Delsarte–Yudin bounds for 77 pure states on ℂP³ with the frame potential (1 − r²)⁷

N = 77 pure states of a system with 4 levels act as classical particles. Unit vectors x and y have the distance r = √(1 − |⟨x,y⟩|²). The energy E sums (1 − r²)⁷ over all 2926 pairs, and E₀ is its minimum.

Bounds are rounded outwards (lower ones down, upper ones up). Gaps come from the printed bounds.

With t = |⟨x,y⟩|², a pair has f(t) = t⁷. The zonal polynomials of ℂP³ are P₁ = (4t − 1)/3, P₂ = (15t² − 10t + 1)/6, P₃ = (56t³ − 63t² + 18t − 1)/10, P₄ = (210t⁴ − 336t³ + 168t² − 28t + 1)/15, … By the addition theorem, each structure factor S_k = 1 + (2/77) Σ_pairs P_k(t) is a sum of squares. For h = Σ c_k P_k,
E = 2964.5 c₀ − 38.5 h(1) + Σ_pairs (f − h) + 38.5 Σ_(k≥1) c_k S_k,
so E₀ ≥ 2964.5 c₀ − 38.5 h(1) if h ≤ f and c₁, c₂, … ≥ 0.

Where should h touch f? The uniform moments are ⟨t^j⟩ = 1/4, 1/10, 1/20, 1/35, … If S₁ to S_m vanished, a particle's 76 partners would have Σ t^j = 77⟨t^j⟩ − 1 = 73/4, 67/10, 57/20, 6/5, … up to j = m. Rule m, the Gauss or Radau quadrature for these sums, puts w partners at each root t of a polynomial. As f's derivatives are nonnegative, its Hermite interpolant there is an h ≤ f. Each has c_k ≥ 0, and proves E₀ ≥ 38.5 Σ w f. The last column is the rule's own 1 + Σ w P_(m+1)(t), which no real configuration can make negative. All entries are calculated from the unrounded t and w.
m | polynomial | t (w) | f(t) | lower bound | S_(m+1)
1 | 304t − 73 | 0.240 (76) | 4.604×10⁻⁵ | 0.13 | −5.8
2 | t(365t − 134) | 0 (26.29), 0.367 (49.71) | 0, 0.0008988 | 1.72 | −2.2
3 | 915t² − 490t + 37 | 0.091 (43.94), 0.445 (32.06) | 5.152×10⁻⁸, 0.003432 | 4.236 | 0.77
At m = 4, the rule has a root outside (0, 1). Rule 3 has S₅ = 2.5, S₆ = −0.042, S₇ = 0.95, S₈ = 1.4, S₉ = 0.86.

For an explicit h of degree 3, round the nodes to 0.1, 0.1, 0.45, 0.45 (doubled where h is tangent). Calculated unrounded and shown to 6 decimals (or to one digit where that would give 0), f's divided differences are
order 0: 1×10⁻⁷, 1×10⁻⁷, 0.003737, 0.003737
order 1: 0.000007, 0.010676, 0.058126
order 2: 0.030483, 0.135573
order 3: 0.300256
h = 1×10⁻⁷ + 0.000007(t − 0.1) + 0.030483(t − 0.1)² + 0.300256(t − 0.1)²(t − 0.45)
= −0.001047 + 0.023936t − 0.164684t² + 0.300256t³
= 0.003482 + 0.032121 P₁ + 0.069242 P₂ + 0.053617 P₃.
Here f − h = (t − 0.1)²(t − 0.45)² f⁽⁴⁾(ξ)/24 ≥ 0, h(1) = 0.158462 and E₀ ≥ 4.22.

Rule 3 violates S₆ ≥ 0. Linear programs go further, with h ≤ f proved in interval arithmetic.
degree | k > 3 held at S_k ≈ 0 | nearest shells t (w) with w ≥ 0.01, uncertified | lower bound | next S_k ≤ −0.002 (k ≤ 16) | seconds
6 | 6 | 0 (0.48), 0.093 (43.57), 0.445 (31.95) | 4.250 | – | 0.08

The best of 800 numerical descents has, numerically, 77 inequivalent sites, with t from 2×10⁻⁵ to 0.544. Its verified energy gives 4.250 ≤ E₀ ≤ 5.151. Relative to the upper bound, the gap is 97% at degree 1, 67% at 2, 18% at 3 and 17% at 6.

Of the remaining gap of 0.901, Σ (f − h) supplies 66.4% (all shares are uncertified, and from unrounded values). Here the trial's pairs are assigned to the relaxed optimum's nearest shell in t:
r | partners, relaxed | partners, trial | share of gap
0.745 | 31.9 | 30.52 | 49.0%
0.953 | 43.6 | 37.97 | 16.2%
1.000 | 0.48 | 7.51 | 1.2%
The S_k supply 33.6%. Forbidding P_k at degree 6 adds the last column to the relative gap. A 0 means zero within the solvers' tolerance.
k | c_k | relaxed S_k | trial S_k | share of gap | loss
1 | 0.0294 | 0 | 0.0019 | 0.2% | 83%
2 | 0.0632 | 0 | 0.0052 | 1.4% | 77%
3 | 0.0446 | 0 | 0.039 | 7.5% | 46%
4 | 0 | 0.79 | 1.1 | 0% | 0
5 | 0 | 2.5 | 1.8 | 0% | 0
6 | 0.00925 | 0 | 0.62 | 24.5% | 0.29%